Magnetization steps of spins 1 on a gyroelongated square bipyramid

All 10 sites have spin s = 1. H = Σ J Sᵢ·Sⱼ over 24 bonds:
J = 1 on the path 1–2–…–8, 1–4, 1–5, 1–6, 1–9, 2–6, 2–7, 2–9, 3–7, 3–8, 3–9, 4–8, 4–9, 5–8, 5–10, 6–10, 7–10, 8–10
Bound the lowest energy E(S) of each total spin. With M the total Sᶻ, which M are provably the ground state's in H − hM?

Bounds on E(S) are rounded outwards (lower ones down, upper ones up). Gaps, steps and percentages come from the printed numbers.

The polarized state has E(10) = 24×1 = 24. A magnon Σ uᵢS⁻ᵢ lowers this by ε if εuᵢ = Σⱼ J sⱼ(uᵢ − uⱼ). Here Σⱼ J sⱼ is 5 on {1…8} and 4 on {9,10}, which leads to ε(ε − 5)(ε − 7)²(ε² − 9ε + 16)(ε² − 10ε + 23)² = 0. The largest ε is 7 (2-fold). With each spin split into 2s spins 1/2, magnons are bosons whose hard cores and SᶻSᶻ repulsion (J > 0) only raise the energy, so E(10 − k) ≥ 24 − 7k, and ε is the saturation field. A mode with this ε has u = 1 on {1,3} and −1 on {2,4}, and 0 elsewhere.

For S = 6, split H − 5M into solvable pieces and their symmetry images, whose minima add up to a lower bound. S(A) sums the spins on the sites A. M′ is a piece's own M:
  0.25 S(1,2,6)² − M′ is least at spin 1: 0.25×2 − 1×1 = −0.5 [8 images]
  0.25 S(1,2,9)² − M′ is least at spin 1: 0.25×2 − 1×1 = −0.5 [8 images]
Bonds in several pieces get their full J: 2×0.5 = 1 on 1–2, 1–5, 1–9 (and bonds equivalent by symmetry). The pieces' fields total 5×1 = 5 on 1…8; 4×1 = 4 on 9, 10. The field missing on single spins costs at most 2×1×1 = 2. Subtract the squares' s(s+1) terms, 24. The sum is −8×0.5 − 8×0.5 − 2 − 24 = −34, so at M = S, E(S) ≥ −34 + 5S.

A moment bound minimizes ⟨H⟩ requiring only ⟨O†O⟩ ≥ 0 for spin polynomials O of a given degree (at degree 3, scalars and vectors on connected sites), and that S² acts as S(S+1) in the moments used. From degree 2 it also uses two facts about a sector's lowest state: ⟨[H, Sᵢ·Sⱼ×Sₖ]⟩ = 0, and ⟨[O, [H, O]]⟩ ≥ 0 for O = Σ c Sᵢ·Sⱼ. At S = 6 the sizes are 7 (<0.1 s), 99 (0.1 s) and 821 (2 s) moments. Certified bounds on E(S), with the pieces retuned for each S:
S | multiplets | magnons ≥ | pieces ≥ | degree 1 ≥ | degree 2 ≥ | degree 3 ≥ | trial ≤
9 | 9 | 17.000 | 16.500 | 10.041 | 16.726 | 16.999 | 17.000
8 | 45 | 10.000 | 9.000 | 3.999 | 10.215 | 10.423 | 10.439
7 | 155 | 3.000 | 2.000 | −1.334 | 4.466 | 4.678 | 4.855
6 | 405 | −4.000 | −4.000 | −6.001 | −0.528 | −0.315 | −0.217
5 | 837 | −11.000 | −9.000 | −10.001 | −4.776 | −4.561 | −4.304
4 | 1398 | −18.000 | −13.334 | −13.334 | −8.297 | −8.080 | −7.849
3 | 1890 | −25.000 | −17.000 | −16.001 | −11.103 | −10.882 | −10.557
2 | 2025 | −32.000 | −20.000 | −18.001 | −13.200 | −12.968 | −12.699
1 | 1585 | −39.000 | −22.000 | −19.334 | −14.585 | −14.332 | −14.116
0 | 603 | −46.000 | −24.000 | −20.001 | −15.265 | −14.972 | −14.834

Relative to the spectrum's width, about 24 + 14.834 = 38.834, the worst gaps to the trial energies are 80% for magnons (at S = 0), 24% for pieces (at S = 0), 18% for degree 1 (at S = 9), 1.4% for degree 2 (at S = 3) and 0.84% for degree 3 (at S = 3).

M = S is lowest wherever its trial energy − hS is below the lower bound − hS′ of every other spin S′. That proves these steps below saturation:
  M = 0 between h = 0 and −14.332 + 14.834 = 0.502
  M = 1 between h = −14.116 + 14.972 = 0.856 and −12.968 + 14.116 = 1.148
  M = 2 between h = −12.699 + 14.332 = 1.633 and −10.882 + 12.699 = 1.817
  M = 3 between h = −10.557 + 12.968 = 2.411 and −8.08 + 10.557 = 2.477
  M = 4 between h = −7.849 + 10.882 = 3.033 and −4.561 + 7.849 = 3.288
  M = 5 between h = −4.304 + 8.08 = 3.776 and −0.315 + 4.304 = 3.989
  M = 6 between h = −0.217 + 4.561 = 4.344 and 4.678 + 0.217 = 4.895
  M = 7 between h = 4.855 + 0.315 = 5.17 and 10.423 − 4.855 = 5.568
  M = 8 between h = 10.439 − 4.678 = 5.761 and 17 − 10.439 = 6.561
  M = 9 between h = 17 − 10.423 = 6.577 and 24 − 17 = 7
The widest of these, at 4/5 of the full M, spans 11% of the saturation field.